Envelope bounds from Coulomb and oscillator tangents

(a) A particle in three dimensions has H = −∇² + V with V = (1/2) ln r − 1/r (ħ²/2m = 1). E(n, ℓ) is the level with n radial nodes and angular momentum ℓ. Enclose E(0, 2), E(0, 8) and E(2, 1).
(b) As in (a), with V = 2 ln r − 1/r.
(c) As in (a), with V = 8 ln r − 1/r.

Bounds are rounded outwards (lower ones down, upper ones up). Percentage gaps come from the rounded numbers as printed.

(a) Here V′ = 1/(2r) + 1/r², and
  (r²V′)′ = 1/2 ≥ 0
  (V′/r)′ = −1/r³ − 3/r⁴ ≤ 0
So V is convex in −1/r and concave in r². It lies above each tangent A − Z/r, with levels A − Z²/(2n + 2ℓ + 2)², and below each tangent B + ω²r², with levels B + ω(4n + 2ℓ + 3).

E(0, 2). The best Coulomb contact solves r³V′ = 18, near r = 5.08. At r = 5, Z = r²V′ = 7/2 and A = V + rV′ = 1/2 + (1/2) ln 5, so E ≥ 1/2 + (1/2) ln 5 − (7/12)² > 0.964. For the oscillator r³V′ = 49/2 near 6.07. At r = 6, ω² = V′/(2r) = 1/108 and B = V − rV′/2 = (1/2) ln 6 − 1/2, so E ≤ (1/2) ln 6 − 1/2 + 7√(1/108) < 1.070.

E(0, 8). The best Coulomb contact solves r³V′ = 162, near r = 17.0. At r = 17, Z = r²V′ = 19/2 and A = V + rV′ = 1/2 + (1/2) ln 17, so E ≥ 1/2 + (1/2) ln 17 − (19/36)² > 1.638. For the oscillator r³V′ = 361/2 near 18.0. At r = 18, ω² = V′/(2r) = 5/5832 and B = V − rV′/2 = (1/2) ln 18 − 1/3, so E ≤ (1/2) ln 18 − 1/3 + 19√(5/5832) < 1.669.

E(2, 1). The best Coulomb contact solves r³V′ = 32, near r = 7.06. At r = 7, Z = r²V′ = 9/2 and A = V + rV′ = 1/2 + (1/2) ln 7, so E ≥ 1/2 + (1/2) ln 7 − (9/16)² > 1.156. For the oscillator r³V′ = 169/2 near 12.0. At r = 12, ω² = V′/(2r) = 7/3456 and B = V − rV′/2 = (1/2) ln 12 − 3/8, so E ≤ (1/2) ln 12 − 3/8 + 13√(7/3456) < 1.453.

The bounds, and their gap as a share of the state's kinetic energy, are
level | lower | upper | numerical (uncertified) | kinetic energy (uncertified) | gap
E(0, 2) | 0.964 | 1.070 | 1.0000 | 0.348 | 30%
E(0, 8) | 1.638 | 1.669 | 1.6497 | 0.279 | 11%
E(2, 1) | 1.156 | 1.453 | 1.2865 | 0.321 | 93%

(b) Here V′ = 2/r + 1/r², and
  (r²V′)′ = 2 ≥ 0
  (V′/r)′ = −4/r³ − 3/r⁴ ≤ 0
So V is convex in −1/r and concave in r².

E(0, 2). The best Coulomb contact solves r³V′ = 18, near r = 2.76. At r = 8/3, Z = r²V′ = 19/3 and A = V + rV′ = 2 + 2 ln(8/3), so E ≥ 2 + 2 ln(8/3) − (19/18)² > 2.847. For the oscillator r³V′ = 49/2 near 3.26. At r = 3, ω² = V′/(2r) = 7/54 and B = V − rV′/2 = 2 ln 3 − 3/2, so E ≤ 2 ln 3 − 3/2 + 7√(7/54) < 3.218.

E(0, 8). The best Coulomb contact solves r³V′ = 162, near r = 8.75. At r = 9, Z = r²V′ = 19 and A = V + rV′ = 2 + 2 ln 9, so E ≥ 2 + 2 ln 9 − (19/18)² = 287/324 + 2 ln 9 > 5.280. For the oscillator r³V′ = 361/2 near 9.25. At r = 9, ω² = V′/(2r) = 19/1458 and B = V − rV′/2 = 2 ln 9 − 7/6, so E ≤ 2 ln 9 − 7/6 + 19√(19/1458) < 5.397.

E(2, 1). The best Coulomb contact solves r³V′ = 32, near r = 3.76. At r = 4, Z = r²V′ = 9 and A = V + rV′ = 2 + 2 ln 4, so E ≥ 2 + 2 ln 4 − (9/8)² = 47/64 + 2 ln 4 > 3.506. For the oscillator r³V′ = 169/2 near 6.25. At r = 6, ω² = V′/(2r) = 13/432 and B = V − rV′/2 = 2 ln 6 − 5/4, so E ≤ 2 ln 6 − 5/4 + 13√(13/432) < 4.589.

The bounds, and their gap as a share of the state's kinetic energy, are
level | lower | upper | numerical (uncertified) | kinetic energy (uncertified) | gap
E(0, 2) | 2.847 | 3.218 | 2.9889 | 1.18 | 31%
E(0, 8) | 5.280 | 5.397 | 5.3280 | 1.06 | 11%
E(2, 1) | 3.506 | 4.589 | 4.0331 | 1.13 | 96%

(c) Here V′ = 8/r + 1/r², and
  (r²V′)′ = 8 ≥ 0
  (V′/r)′ = −16/r³ − 3/r⁴ ≤ 0
So V is convex in −1/r and concave in r².

E(0, 2). The best Coulomb contact solves r³V′ = 18, near r = 1.44. At r = 3/2, Z = r²V′ = 13 and A = V + rV′ = 8 + 8 ln(3/2), so E ≥ 8 + 8 ln(3/2) − (13/6)² > 6.54. For the oscillator r³V′ = 49/2 near 1.69. At r = 5/3, ω² = V′/(2r) = 387/250 and B = V − rV′/2 = 8 ln(5/3) − 49/10, so E ≤ 8 ln(5/3) − 49/10 + 7√(387/250) < 7.90.

E(0, 8). The best Coulomb contact solves r³V′ = 162, near r = 4.44. At r = 9/2, Z = r²V′ = 37 and A = V + rV′ = 8 + 8 ln(9/2), so E ≥ 8 + 8 ln(9/2) − (37/18)² > 15.80. For the oscillator r³V′ = 361/2 near 4.69. At r = 9/2, ω² = V′/(2r) = 148/729 and B = V − rV′/2 = 8 ln(9/2) − 13/3, so E ≤ 8 ln(9/2) − 13/3 + 19√(148/729) < 16.27.

E(2, 1). The best Coulomb contact solves r³V′ = 32, near r = 1.94. At r = 2, Z = r²V′ = 17 and A = V + rV′ = 8 + 8 ln 2, so E ≥ 8 + 8 ln 2 − (17/8)² = 223/64 + 8 ln 2 > 9.02. For the oscillator r³V′ = 169/2 near 3.19. At r = 3, ω² = V′/(2r) = 25/54 and B = V − rV′/2 = 8 ln 3 − 9/2, so E ≤ 8 ln 3 − 9/2 + 13√(25/54) < 13.14.

The bounds, and their gap as a share of the state's kinetic energy, are
level | lower | upper | numerical (uncertified) | kinetic energy (uncertified) | gap
E(0, 2) | 6.54 | 7.90 | 7.114 | 4.34 | 31%
E(0, 8) | 15.80 | 16.27 | 15.993 | 4.11 | 11%
E(2, 1) | 9.02 | 13.14 | 11.107 | 4.26 | 97%